Raising a lower bound a few operators at a time: one N=O bond and two lone pairs of dinitrogen trioxide with its O1–N2 bond stretched to 1.35 Å

Dinitrogen trioxide (N₂O₃, SMILES O=N[N+](=O)[O-], with its heavy atoms numbered from the left), with its O1–N2 bond stretched from 1.16 to 1.35 Å. We keep 8 electrons in 6 localized RHF/6-31G orbitals, and freeze the other 30. Filled in the mean field: 1 = σ(O1–N2), 2 = s(O1), 3 = sp(N2), 4 = π(O1–N2). Empty: 5 = π*(O1–N2), 6 = σ*(O1–N2).

Let a_p and b_p remove an up and a down electron from orbital p, and E_pq = a_p†a_q + b_p†b_q. Then H = Σ h_pq E_pq + ½ Σ (pq|rs) (E_pq E_rs − δ_qr E_ps) is defined by these rounded integrals, with h_pq = h_qp and (pq|rs) = (qp|rs) = (rs|pq). Any others are set to zero. That can drop small repulsion integrals, apart from their mean field, which we add to h. With that and the rounding, this H is only a model of the active space. Energies are in millihartree.
h11 = −5116, h22 = −4676, h33 = −4051, h44 = −4140, h55 = −4035, h66 = −4084, h12 = −385, h13 = −263, h16 = −157, h23 = 28, h26 = −229, h36 = 230, h45 = −172
(11|11) = 802, (11|22) = 561, (11|33) = 492, (11|44) = 578, (11|55) = 585, (11|66) = 732, (22|22) = 861, (22|33) = 283, (22|44) = 553, (22|55) = 520, (22|66) = 575, (33|33) = 798, (33|44) = 445, (33|55) = 541, (33|66) = 529, (44|44) = 538, (44|55) = 546, (44|66) = 564, (55|55) = 591, (55|66) = 591, (66|66) = 719
(12|12) = 37, (13|13) = 22, (14|14) = 48, (15|15) = 25, (16|16) = 211, (24|24) = 74, (25|25) = 67, (26|26) = 63, (34|34) = 43, (35|35) = 74, (36|36) = 52, (45|45) = 201, (46|46) = 26, (56|56) = 34
(11|12) = 51, (11|13) = 30, (11|16) = 22, (11|23) = −15, (11|26) = 79, (11|36) = −67, (11|45) = 25, (22|12) = −17, (22|16) = 187, (22|26) = −63, (22|36) = −55, (22|45) = 222, (33|16) = −150, (33|26) = 55, (33|36) = 51, (33|45) = −180, (44|12) = 25, (44|13) = 13, (44|16) = 37, (44|26) = 32, (44|36) = −36, (44|45) = 50, (55|12) = 14, (55|13) = 13, (55|16) = −14, (55|26) = 37, (55|36) = −23, (55|45) = −15, (66|12) = 29, (66|13) = 17, (66|16) = 16, (66|23) = −11, (66|26) = 58, (66|36) = −46, (66|45) = 18
(12|16) = 29, (12|26) = 42, (12|45) = 15, (13|16) = −24, (13|36) = −28, (13|45) = −14, (14|24) = 26, (14|25) = 28, (14|34) = 18, (14|35) = −26, (14|56) = 37, (15|24) = 14, (15|34) = −14, (15|35) = 15, (15|46) = 25, (16|26) = −16, (16|36) = −18, (16|45) = 163, (24|25) = 70, (24|46) = 13, (24|56) = 14, (25|35) = −11, (25|56) = 17, (26|45) = −26, (34|35) = −56, (34|46) = −11, (34|56) = 13, (35|46) = 10, (35|56) = −19, (36|45) = −27

E₀ is the lowest energy of this finite-basis H for 8 electrons with total spin 0. ⟨H⟩ is linear in the moments γ_pq = ⟨E_pq⟩ and Γ(pq|rs) = ⟨E_pq E_rs⟩ − δ_qr γ_ps, the spin-free one- and two-electron reduced density matrices (RDMs). As H is real, we can take the state to be real, with γ_pq = γ_qp and Γ(pq|rs) = Γ(rs|pq) = Γ(qp|sr). Minimizing ⟨H⟩ over all values of the moments that meet a chosen set of necessary conditions is a semidefinite program, and gives a lower bound (the variational 2-RDM method, or bootstrap).

Our operators are the excitations E_pq, the triplet excitations M_pq = √6 b_p†a_q, the singlet pairs S_pq = b_q a_p + b_p a_q, the triplet pairs T_pq = √6 a_q a_p, the hole pairs S† and T†, and c_p = √2 a_p and c†. The square roots only clear fractions. Averaging a state over all directions of its spin leaves γ and Γ unchanged, so we always do so, for trial states too. Then γ and Γ determine the averages of our operators' products. Normal ordering gives
⟨E_pq†E_rs⟩ = δ_pr γ_qs + Γ(qp|rs)
⟨M_pq†M_rs⟩ = 3δ_pr γ_qs − Γ(qp|rs) − 2Γ(qs|rp)
⟨S_pq†S_rs⟩ = Γ(pr|qs) + Γ(ps|qr)
⟨c_p†c_q⟩ = γ_pq
For holes, replace γ_pq by 2δ_pq − γ_pq, and add 2δ_pq w_rs + 2δ_rs w_pq − δ_ps w_rq − δ_rq w_ps to each Γ(pq|rs), where w = δ − γ.

The N-representability conditions that we impose are:
- Sum rules, two for the number of electrons and one for the total spin: Σ γ_pp = 8, Σ_r Γ(pq|rr) = 7γ_pq and Σ_r Γ(pr|rq) = −2γ_pq.
- Box bounds: 0 ≤ γ_pp ≤ 2, 0 ≤ Γ(pp|qq) ≤ 4, and any other γ is within ±1 and Γ within ±2.
- ⟨A†A⟩ ≥ 0 for each single operator A above.
- The square O†O has ⟨O†O⟩ ≥ 0 for every real combination O of the operators in a chosen basis, so that their moment matrix ⟨A†B⟩ is positive semidefinite. It has a block for each type of operator, and the constant 1 counts as type E. Complete blocks give the P (S, T), Q (S†, T†) and G (E, M) conditions.

This H is small enough to diagonalize, so we do that first. To make a trial state, we take the main kets of the exact lowest state, and optimize and round their amplitudes. This trial state, which we don't normalize, gives an upper bound. In its kets, pq creates the singlet pair a_p†b_q† + a_q†b_p†, and pp creates a_p†b_p†.
ψ = 200|11 22 33 44⟩ − 52|11 22 33 55⟩ − 18|22 33 44 66⟩ − 10|11 22 44 55⟩ − 10|16 22 33 45⟩ + 9|22 33 55 66⟩ − 8|11 22 33 45⟩ − 7|11 33 44 55⟩ + 7|14 22 33 56⟩ + 6|11 22 36 45⟩ − 6|11 22 44 66⟩ − 5|11 33 44 66⟩ − 4|11 22 36 44⟩ − 4|12 33 44 66⟩ − 4|13 22 44 66⟩ − 3|11 22 33 66⟩ + 3|11 26 33 45⟩ − 3|12 33 44 55⟩ + 3|13 22 55 66⟩ − 3|22 33 44 55⟩ + 2|11 22 55 66⟩ + 2|12 33 55 66⟩ + 2|16 22 33 44⟩ − 2|16 22 33 55⟩ + 2|16 22 44 55⟩ + |11 22 45 66⟩ − |11 24 33 56⟩ − |16 33 44 55⟩
Its energy is U ≈ −21897.481, and its correlation energy, counted from its first ket, is 130. The orbitals hold 1.96, 1.99, 1.99, 1.85, 0.16 and 0.05 electrons. By the gap we mean U minus the lower bound, and by a gain or loss a rise or fall of the lower bound. We also solve with complete blocks beforehand, and use that bound and E₀ to judge our progress and decide when to stop.

We start with these operators in the basis:
Complete blocks: S, T
The bound is then −25549.

At each step we look for single operators or small groups that would rule out the current minimizer, and shortlist them, mainly by cheap estimates that use ψ. We try each candidate by solving again, and keep the one that raises the bound most per operator. Those that we show or work through are picked afterwards: the winner, and a sample that favours large gains and violations. Choices are made before rounding, and ties or very near ties are broken arbitrarily. Gains, losses and computed bounds follow from the rounded gaps, so a very small gain or loss shows as zero. Moments, matrix entries, weights and other diagnostics are each rounded from unrounded values, so they can disagree in the last digits, or show as zero when small. Numbers are computed in floating point unless they are called proved. Proved bounds are rounded outwards, and the windows between them come from the printed numbers, as do percentages. By the minimizer we mean the optimal moments, taken near their analytic centre if they aren't unique.

The dual solution is a certificate: it writes ⟨H⟩ as the bound plus nonnegative terms, such as weighted squares. A term's slack is its value in ψ, so the slacks add up to the gap and show where the bound, or ψ, falls short. In a tight certificate, an operator's square can therefore have a large weight only if the operator nearly annihilates ψ. A certificate's split into squares isn't unique, so squares that we quote in different places can come from different splits. In tables, O combines the new operators, and perhaps some already in the basis, so that its square has a negative average at the minimizer.

Step 1. The gap is 3652. We try 13 candidates, and show 8.
Slack in each block or other part of the certificate, leaving out any that rounds to zero: box bounds 533, single operators 14, S 1387, T 1718.
Terms with most slack, taking at most one from each block: the square of T34 − 0.93 T35 − 0.71 T14 + 0.6 T56 + … with weight 63 has 570; the square of S26 + 0.79 S12 − 0.35 S22 + 0.11 S16 + … with weight 154 has 276; 93(2 + Γ(22|45)) has 176.
The off-diagonal moments that lower the minimizer's energy most, relative to ψ, are Γ(22|45) = −2 (−0.11 in ψ; coefficient 444 in ⟨H⟩, counting every term with this moment), γ12 = 0.86 (0.01 in ψ; coefficient −770 in ⟨H⟩), Γ(33|45) = 1.65 (−0.11 in ψ; coefficient −360 in ⟨H⟩) and Γ(16|22) = −1.57 (0.06 in ψ; coefficient 374 in ⟨H⟩).
add | O | ⟨O†O⟩ | in ψ | gain
E22, E33, E45 | E45 + 0.7 E22 − 0.7 E33 | −4.5 | 0.18 | 683
E22, E33, E54 | E54 + 0.8 E22 − 0.8 E33 | −4.9 | 1.9 | 591
M21, M26 | M26 − 0.9 M21 | −4.6 | 0.02 | 72
S34†, S35† | S35† − 0.9 S34† | −1.8 | <0.01 | 135
T12†, T26† | T12† − T26† | −5.1 | 0.01 | 135
T16†, T26† | T16† + T26† | −6.6 | 0.01 | 113
T24†, T25† | T24† + T25† | −4.4 | 0.01 | 212
T34†, T35† | T34† − T35† | −6.1 | 0.01 | 197
We keep E22, E33 and E45. To see why E33 and E22 go together, note that E33|11 22 33 44⟩ = E22|11 22 33 44⟩. So this ket of ψ is annihilated by E33 − E22. Its square averages to 0.028 in ψ, against 4.0 for E33 alone. The new certificate has E22 in the square of E45 − 0.9 E33 + 0.74 E22, with weight 178, and its cross terms with E22 supply 262 of the coefficient 444 of Γ(22|45) in ⟨H⟩.

Step 2. The gap is 2969. We try 22 candidates, and show 10.
The minimizer has Γ(11|26) = −2 (0.00 in ψ; coefficient 158 in ⟨H⟩), Γ(11|66) = 1.44 (0.04 in ψ), γ22 = 1.90, γ26 = 0.04, γ66 = 0.72, Γ(11|22) = 3.79, Γ(12|21) = −1.90, Γ(12|61) = 0.91 and Γ(16|61) = −0.72. For O = M12 − M16,
⟨O†O⟩ = [3γ22 − 2Γ(11|22) − Γ(12|21)] + [3γ66 − 2Γ(11|66) − Γ(16|61)] − 2[3γ26 − 2Γ(11|26) − Γ(12|61)] = 0.02 + 0.00 − 6.42 = −6.40, against 0.18 in ψ.
Adding M12 and M16 gains 128.
Other candidates:
add | O | ⟨O†O⟩ | in ψ | gain
E16 | E16 − 0.7 E33 + 0.6 E22 | −4.1 | 0.09 | 581
E21 | E21 − 0.6 E33 | −1.4 | 1.4 | 141
E26 | E26 + 0.6 E45 − 0.4 E33 | −0.88 | 0.73 | 65
E31 | E31 − 0.6 E45 − 0.5 E22 | −1.1 | 1.0 | 44
E54 | E45 + 0.9 E54 − 0.8 E33 + 0.6 E22 | −1.8 | 1.1 | 93
E61 | E61 + 0.8 E22 − 0.8 E33 | −3.7 | 2.0 | 578
E62 | E45 − 0.9 E33 + 0.7 E22 + 0.7 E62 | −1.1 | 1.4 | 38
T12†, T26† | T12† − T26† | −6.9 | 0.01 | 320
c1†, c2† | c1† + 0.9 c2† | −1.5 | 0.03 | 151
We keep E16, which moves an electron from σ*(O1–N2) to σ(O1–N2). Since E16 puts an electron into the nearly full σ(O1–N2), it nearly annihilates ψ, and its square averages to only 0.054 there. The new certificate has E16 in the square of E16 − 0.8 E33 + 0.71 E22 + 0.61 E45, with weight 164, and its cross terms with E16 supply −263 of the coefficient −300 of Γ(16|33) in ⟨H⟩.

Step 3. The gap is 2388. We try 22 candidates, and show 11.
(a) The minimizer has Γ(12|45) = −1.71 (0.00 in ψ; coefficient 30 in ⟨H⟩), γ11 = 1.90, γ55 = 1.02, Γ(12|21) = −1.90 and Γ(45|54) = −0.31. For O = E21 + 0.8 E45,
⟨O†O⟩ = [γ11 + Γ(12|21)] + 0.64[γ55 + Γ(45|54)] + 1.6Γ(12|45) = 0.00 + 0.45 − 2.74 = −2.29, against 0.12 in ψ.
Adding E21 gains 291.
(b) The minimizer has Γ(16|45) = −1.42 (−0.25 in ψ; coefficient 326 in ⟨H⟩), γ44 = 1.58, γ66 = 0.36 and Γ(16|61) = −0.18. For O = E16 + 0.7 E54,
⟨O†O⟩ = [γ66 + Γ(16|61)] + 0.49[γ44 + Γ(45|54)] + 1.4Γ(16|45) = 0.18 + 0.62 − 1.99 = −1.19, against 0.61 in ψ.
Adding E54 gains 321.
(c) The minimizer has Γ(16|22) = −0.48 (0.06 in ψ; coefficient 374 in ⟨H⟩), γ16 = 0.03, γ22 = 2 and Γ(22|22) = 2. For O = E16 + 0.7 E22 − 1.2,
⟨O†O⟩ = [γ66 + Γ(16|61)] + 0.49[γ22 + Γ(22|22)] + 1.44 + 1.4Γ(16|22) − 2.4γ16 − 1.68γ22 = 0.18 + 1.96 + 1.44 − 0.67 − 0.07 − 3.36 = −0.52, against 0.11 in ψ.
Adding the constant gains 64.
Gains from other candidates: E11 → 18; E13 → 83; E23 → 32; E62 → 7; E63 → 15; M14 and M41 → 46; S24† and S25† → 158; c1† and c2† → 279.
We keep E54, which moves an electron from π(O1–N2) to π*(O1–N2).

Step 4. The gap is 2067. We try 21 candidates, and show 11.
Slack by part: box bounds 430, single operators 9, E 46, S 1106, T 476.
Terms with most slack: the square of S22 − 0.89 S12 − 0.74 S26 + 0.36 S45 + … with weight 55 has 310; the square of T14 − 0.7 T56 − 0.62 T24 − 0.5 T34 + … with weight 32 has 272.
(a) The minimizer has Γ(12|22) = 1.32 (0.01 in ψ; coefficient −34 in ⟨H⟩), γ22 = 2, Γ(11|22) = 3.82, Γ(12|21) = −1.91 and Γ(22|22) = 2. For O = M12 + M22,
⟨O†O⟩ = [3γ22 − 2Γ(11|22) − Γ(12|21)] + [3γ22 − 3Γ(22|22)] − 6Γ(12|22) = 0.27 + 0.00 − 7.92 = −7.65, against 0.07 in ψ.
Adding M12 and M22 gains 158.
(b) The minimizer has γ12 = 1 (0.01 in ψ; coefficient −770 in ⟨H⟩), γ13 = 0.93 (0.01 in ψ; coefficient −526 in ⟨H⟩), γ11 = 1.91, γ23 = 0.27 and γ33 = 1.48. For O = c1† + 0.9 c2† + 0.6 c3†,
⟨O†O⟩ = [2 − γ11] + 0.81[2 − γ22] + 0.36[2 − γ33] − 1.8γ12 − 1.2γ13 − 1.08γ23 = 0.09 + 0.00 + 0.19 − 1.80 − 1.12 − 0.29 = −2.93, against 0.02 in ψ.
Adding c1†, c2† and c3† gains 478.
Gains from other candidates: E21 → 282; E23 → 22; E26 → 31; E44 → 1; E55 → 38; E61 → 28; M13, M23 and M33 → 163; S24† and S25† → 138; c1† and c2† → 288.
We keep E21, which moves an electron from σ(O1–N2) to s(O1). Since E21 puts an electron into the nearly full s(O1), it nearly annihilates ψ, and its square averages to only 0.0071 there. The new certificate has E21 in the square of E21 − 0.26 E22 − 0.13 E33 + 0.05 E16 + …, with weight 267, and its cross terms with E21 supply −140 of the coefficient −770 of γ12 in ⟨H⟩.

Step 5. The gap is 1785. We try 21 candidates, and show 4.
Off the diagonal, the energy is lowered most by γ12 = 0.72 (0.01 in ψ; coefficient −770 in ⟨H⟩), γ13 = 0.96 (0.01 in ψ; coefficient −526 in ⟨H⟩), Γ(24|52) = −0.92 (0.06 in ψ; coefficient 140 in ⟨H⟩) and Γ(26|33) = −0.96 (0.00 in ψ; coefficient 110 in ⟨H⟩).
Gains from some candidates: E14, E24 and E34 → 157; E31 → 69; M14, M34 and M41 → 74; c1†, c2† and c3† → 256.
A larger group can help where its members can't. So when progress is slow, we may also add many of a block's operators at once, and repeatedly drop those that the certificate needs least. Of the groups along the way that are small enough for one step (never over 14) and keep over 15% of the gain that the pruning starts with, we take the one that gains most per operator. Blocks that are hardly violated or lack fewer than four operators are left out. A dash means that the operators added gain too little to be worth pruning, or that pruning left no such group.
block | lowest eigenvalue if complete | missing operators | gain from all | group left by pruning | its gain | per operator
E | −8.0 | 31 | 1727 | 1, E11, E14, E24, E25, E26, E31, E34, E35, E36, E44, E55, E61, E66 | 883 | 63
M | −10 | 36 | 1483 | M11, M12, M14, M15, M24, M25, M26, M33, M44, M45, M55, M66 | 489 | 41
S† | −4.1 | 21 | 1392 | S24†, S25†, S34†, S35† | 237 | 59
T† | −4.3 | 15 | 664 | T16†, T36† | 145 | 73
c† | −1.1 | 6 | 257 | c1†, c2†, c3† | 256 | 85
We keep c1†, c2† and c3†.

Step 6. The gap is 1529. We try 21 candidates, and show 11.
Slack by part: single operators 14, E 97, S 1115, T 297, c† 6.
Terms with most slack: the square of S22 − 0.76 S26 + 0.58 S45 + 0.44 S44 + … with weight 51 has 241; the square of T56 − 0.62 T14 + 0.42 T24 + 0.41 T34 + … with weight 33 has 117; the square of E21 + 0.91 E16 − 0.76 E33 + 0.6 E45 + … with weight 82 has 69.
(a) The minimizer has Γ(24|52) = −1.18 (0.06 in ψ; coefficient 140 in ⟨H⟩) and Γ(22|44) = 2.83 (3.68 in ψ). For A = S24† and B = S25†,
⟨A†A⟩ = 2 − γ22 − γ44 + Γ(22|44) + Γ(24|42) = 0
⟨A†B⟩ = −γ45 + Γ(22|45) + Γ(24|52) = −1.13, ⟨B†B⟩ = 2 − γ22 − γ55 + Γ(22|55) + Γ(25|52) = 0.16
So O = A + 0.9B has ⟨O†O⟩ = −1.9, against less than 0.01 in ψ.
Adding S24† and S25† gains 135.
(b) The minimizer has Γ(16|54) = −0.21 (0.09 in ψ; coefficient 326 in ⟨H⟩) and Γ(16|16) = −0.67 (−0.18 in ψ; coefficient 211 in ⟨H⟩). For A = E16, B = E45, C = E54 and D = E61,
⟨A†A⟩ = γ66 + Γ(16|61) = 0.63
⟨A†B⟩ = Γ(16|54) = −0.21, ⟨B†B⟩ = γ55 + Γ(45|54) = 0.73
⟨A†C⟩ = Γ(16|45) = −0.49, ⟨B†C⟩ = Γ(45|45) = −0.42, ⟨C†C⟩ = γ44 + Γ(45|54) = 1.33
⟨A†D⟩ = Γ(16|16) = −0.67, ⟨B†D⟩ = Γ(16|45) = −0.49, ⟨C†D⟩ = Γ(16|54) = −0.21, ⟨D†D⟩ = γ11 + Γ(16|61) = 1.60
So O = A + 0.8B + 0.6C + 0.6D has ⟨O†O⟩ = −0.60, against 0.52 in ψ.
Adding E61 gains 85.
(c) The minimizer has Γ(24|52) = −1.18 (0.06 in ψ; coefficient 140 in ⟨H⟩), Γ(44|55) = 1.46 (0.04 in ψ), γ22 = 1.84, γ55 = 0.97, Γ(22|22) = 1.67, Γ(22|45) = 0.00 and Γ(45|54) = −0.25. For O = M45 − 0.9 M22,
⟨O†O⟩ = [3γ55 − 2Γ(44|55) − Γ(45|54)] + 0.81[3γ22 − 3Γ(22|22)] + 1.8[Γ(22|45) + 2Γ(24|52)] = 0.24 + 0.41 − 4.25 = −3.60, against 0.39 in ψ.
Adding M22 and M45 gains 64.
Gains from other candidates: E11 → 55; E11 and E32 → 89; E12 → 12; E14, E24 and E25 → 100; E26 → 70; E36 → 39; E62 → 77; E63 → 16.
We keep E61, which moves an electron from σ(O1–N2) to σ*(O1–N2).

Step 7. The gap is 1444. We try 21 candidates, and show 8.
add | O | ⟨O†O⟩ | in ψ | gain
1 | E21 − 0.7 E22 + 0.9 | −0.37 | 0.25 | 25
E11 | E21 + 0.8 E11 − 0.7 E22 | −2.4 | 0.06 | 49
E26 | E26 + 0.7 E33 − 0.5 E22 | −1.5 | 0.17 | 89
E36 | E21 + 0.9 E36 − 0.4 E22 | −1.3 | 0.69 | 37
E62 | E33 + 0.9 E62 − 0.8 E22 − 0.8 E45 | −1.6 | 1.8 | 73
M12, M22, M45 | M45 − 0.9 M12 − 0.9 M22 | −11 | 0.4 | 168
S15†, S24† | S24† + 0.9 S15† | −1.7 | 0.01 | 56
S24†, S25† | S24† + S25† | −2.2 | <0.01 | 144
We keep E26, which moves an electron from σ*(O1–N2) to s(O1). The new certificate has E26 in the square of E26 − 0.48 E22 + 0.33 E33 − 0.27 E16 + …, with weight 105, and its cross terms with E26 supply 69 of the coefficient 110 of Γ(26|33) in ⟨H⟩.

Step 8. The gap is 1355. We try 22 candidates, and show 10.
(a) The minimizer has Γ(11|12) = −0.90 (0.01 in ψ; coefficient 102 in ⟨H⟩), Γ(12|22) = 0.80 (0.01 in ψ; coefficient −34 in ⟨H⟩), γ11 = 1.50 (1.96 in ψ), γ12 = 0.33, γ22 = 1.78, Γ(11|11) = 1.00, Γ(11|22) = 2.78, Γ(12|21) = −1.06 and Γ(22|22) = 1.56. For O = E21 + 0.8 E11 − 0.8 E22,
⟨O†O⟩ = [γ11 + Γ(12|21)] + 0.64[γ11 + Γ(11|11)] + 0.64[γ22 + Γ(22|22)] + 1.6Γ(11|12) − 1.6[γ12 + Γ(12|22)] − 1.28Γ(11|22) = 0.44 + 1.60 + 2.14 − 1.44 − 1.81 − 3.56 = −2.63, against 0.03 in ψ.
Adding E11 gains 126.
(b) For O = E21 − 0.8 E22 + 1,
⟨O†O⟩ = [γ11 + Γ(12|21)] + 0.64[γ22 + Γ(22|22)] + 1 − 1.6[γ12 + Γ(12|22)] + 2γ12 − 1.6γ22 = 0.44 + 2.14 + 1.00 − 1.81 + 0.66 − 2.85 = −0.42, against 0.36 in ψ.
Adding the constant gains 36.
(c) The minimizer has Γ(34|34) = −1.18 (0.02 in ψ; coefficient 43 in ⟨H⟩), γ33 = 1.59, γ44 = 1.77, Γ(33|44) = 2.83 and Γ(34|43) = −1.24. For O = M43 − 0.9 M34,
⟨O†O⟩ = [3γ33 − 2Γ(33|44) − Γ(34|43)] + 0.81[3γ44 − 2Γ(33|44) − Γ(34|43)] + 5.4Γ(34|34) = 0.35 + 0.72 − 6.37 = −5.30, against 0.61 in ψ.
Adding M34 and M43 gains 11.
Gains from other candidates: E12 → 48; E13 → 8; E36 → 70; E63 → 46; M22 and M45 → 63; S24† and S25† → 122; S34† and S35† → 94.
We keep E11, which counts the electrons in σ(O1–N2). Note that E11|11 22 33 44⟩ = E22|11 22 33 44⟩. So this ket of ψ is annihilated by E11 − E22. Its square averages to 0.066 in ψ, against 3.9 for E11 alone. The new certificate has E11 in the square of E11 + 0.99 E26 + 0.8 E21 − 0.62 E22 + …, with weight 42, and its cross terms with E11 supply 84 of the coefficient 158 of Γ(11|26) in ⟨H⟩.

Step 9. The gap is 1229. We try 18 candidates, and show 9.
Off the diagonal, the energy is lowered most by γ13 = 0.55 (0.01 in ψ; coefficient −526 in ⟨H⟩), γ12 = 0.38 (0.01 in ψ; coefficient −770 in ⟨H⟩) and Γ(24|52) = −1.66 (0.06 in ψ; coefficient 140 in ⟨H⟩).
add | O | ⟨O†O⟩ | in ψ | gain
1 | E21 − E45 + 0.6 E33 − 0.5 E54 − 1.1 | −0.28 | 0.20 | 5
E14, E24, E25 | E24 + 0.9 E14 + 0.9 E25 | −7.4 | 0.02 | 181
E31 | E31 − 0.8 E22 + 0.7 E11 | −1.8 | 0.07 | 25
E36 | E36 − 0.9 E11 + 0.9 E33 | −1.3 | 0.07 | 62
E44 | E45 − 0.8 E22 + 0.8 E44 + 0.6 E54 | −1.4 | 0.45 | 16
E66 | E45 − 0.9 E33 + 0.8 E11 + 0.7 E66 + 0.5 E54 | −0.26 | 0.25 | 6
M22, M45 | M45 − 0.9 M22 | −5.1 | 0.39 | 127
S24†, S25† | S24† + 0.9 S25† | −2.4 | <0.01 | 156
T12†, T45† | T12† + T45† | −5.4 | 0.01 | 27
We keep S24† and S25†.

Step 10. The gap is 1073. We try 25 candidates, and show 6.
Terms with most slack: the square of S33 + S44 + 0.73 S55 + 0.68 S22 + … with weight 22 has 188; the square of T56 + 0.55 T34 − 0.52 T14 + 0.39 T24 + … with weight 24 has 84.
add | O | ⟨O†O⟩ | in ψ | gain
E31 | E31 − 0.8 E22 + 0.6 E11 | −2.5 | 0.18 | 24
E36 | E36 + 0.9 E21 − 0.6 E54 | −1.3 | 0.55 | 84
E55 | E21 + 0.8 E16 − 0.5 E55 + 0.3 E61 | −0.48 | 0.18 | 14
M15, M43 | M15 + M43 | −5.0 | 0.51 | 28
S14† | S14† + 0.9 S24† | −1.6 | 0.02 | 20
S35† | S35† + 0.9 S24† | −1.4 | 0.01 | 14
We keep E36, which moves an electron from σ*(O1–N2) to sp(N2).

Step 11. The gap is 989. We try 24 candidates, and show 5.
Gains from some candidates: E23 → 25; E31 → 44; E55 → 46; M13, M33 and M45 → 119; M25, M34 and M43 → 37.
We again try pruning whole blocks.
block | lowest eigenvalue if complete | missing operators | gain from all | group left by pruning | its gain | per operator
E | −7.7 | 27 | 931 | 1, E13, E14, E15, E23, E24, E25, E31, E34, E35, E44, E53, E55, E66 | 582 | 42
M | −8.8 | 36 | 856 | M11, M13, M21, M23, M26, M33, M45 | 213 | 30
S† | −3.3 | 19 | 832 | S12†, S22†, S33†, S44†, S45†, S55† | 298 | 50
T† | −4.4 | 15 | 321 | T12†, T13†, T14†, T15†, T16†, T23†, T24†, T25†, T26†, T34†, T35†, T36†, T45†, T46† | 317 | 23
We keep S12†, S22†, S33†, S44†, S45† and S55†.

Steps 12 to 29, showing only what we keep:
step | gap | add | O | ⟨O†O⟩ | in ψ | gain
12 | 691 | S11† | S11† + 0.9 S44† | −3.8 | 0.28 | 54
13 | 637 | S13† | S13† + 0.9 S44† | −2.6 | 0.21 | 64
14 | 573 | S16† | S16† + 0.9 S22† − 0.6 S33† | −1.6 | 0.03 | 61
15 | 512 | E31 | E21 + E31 | −2.4 | 0.03 | 33
16 | 479 | E55 | E31 + 0.8 E11 − 0.7 E33 − 0.7 E55 | −0.63 | 0.17 | 34
17 | 445 | S14† | S14† + S24† | −2.1 | 0.02 | 35
18 | 410 | S15† | S24† + 0.8 S15† | −1.3 | 0.01 | 46
19 | 364 | E44 | E21 − 0.8 E44 + 0.6 E11 | −1.7 | 0.25 | 45
20 | 319 | S34† | S14† + S34† | −2.7 | 0.02 | 52
21 | 266.9 | S35† | S34† − S35† | −2.0 | <0.01 | 90.7
22 | 176.2 | S23† | S23† + 0.7 S12† + 0.7 S44† | −1.5 | 0.11 | 45.1
23 | 131.1 | S26† | S26† − 0.8 S33† + 0.6 S44† | −0.82 | 0.059 | 26.9
24 | 104.2 | S36† | S36† − 0.9 S23† | −0.31 | 0.013 | 16.4
25 | 87.8 | S66† | S22† + 0.7 S11† + 0.3 S66† | −0.20 | 0.18 | 16.6
26 | 71.2 | S56† | S14† + 0.2 S56† | −0.11 | 0.013 | 9.3
27 | 61.9 | S46† | S15† + 0.6 S46† | −0.062 | 0.074 | 6.3
28 | 55.6 | T12†, T13†, T45† | T45† + 0.8 T12† − 0.7 T13† | −2.6 | 0.01 | 15.8
29 | 39.8 | E63 | E45 − 0.6 E36 + 0.3 E54 − 0.2 E63 + 0.15 E61 | −0.026 | 0.051 | 5.1

With 41 operators added, the bound is −21932.2 and the gap is 34.7. We stop here to keep the program small.

Gains from completing one block: E → 21.2; M → 15.7; T† → 14.4.
Completing every block, which gives all of P, Q and G, would leave a gap of 8.58. Adding the T1 and T2 conditions as well, ⟨O†O + OO†⟩ ≥ 0 for every cubic O, would leave 1.835.

The sum-of-squares certificate for the conditions that we chose, rounded to rational numbers and verified in exact arithmetic, proves E₀ ≥ −21932.2. These are some of its main squares:
weight | operator | slack
369 | E16 + 0.32 E45 − 0.29 E33 + 0.27 E22 + … | 4.6
169 | S22† + 0.27 S12† − 0.24 S26† + 0.21 S45† + … | 2.4
149 | E45 − 0.43 E26 − 0.42 E33 + 0.38 E22 + … | 3.3
120 | S33† + 0.42 S13† − 0.23 S45† + 0.18 S36† + … | 1.8
60 | S66 + 0.14 S11 + 0.1 S55 − 0.1 S12 + … | 1.8
19 | S55 + 0.54 S26 − 0.52 S36 + 0.27 S44 + … | 1.0
Note that S66|22 33 44 66⟩ = S11|11 22 33 44⟩. These kets have amplitudes −18 and 200 in ψ, so they cancel in S66 + 0.09 S11. Its square averages to 0.017 in ψ, against 0.051 for S66 alone.

With the trial state, we have proved −21932.2 ≤ E₀ ≤ −21897.4, a window of 34.8, or 27% of ψ's correlation energy. Our earlier diagonalization gave E₀ ≈ −21898.7, so the lower bound is off by 33.5 and the upper by 1.3.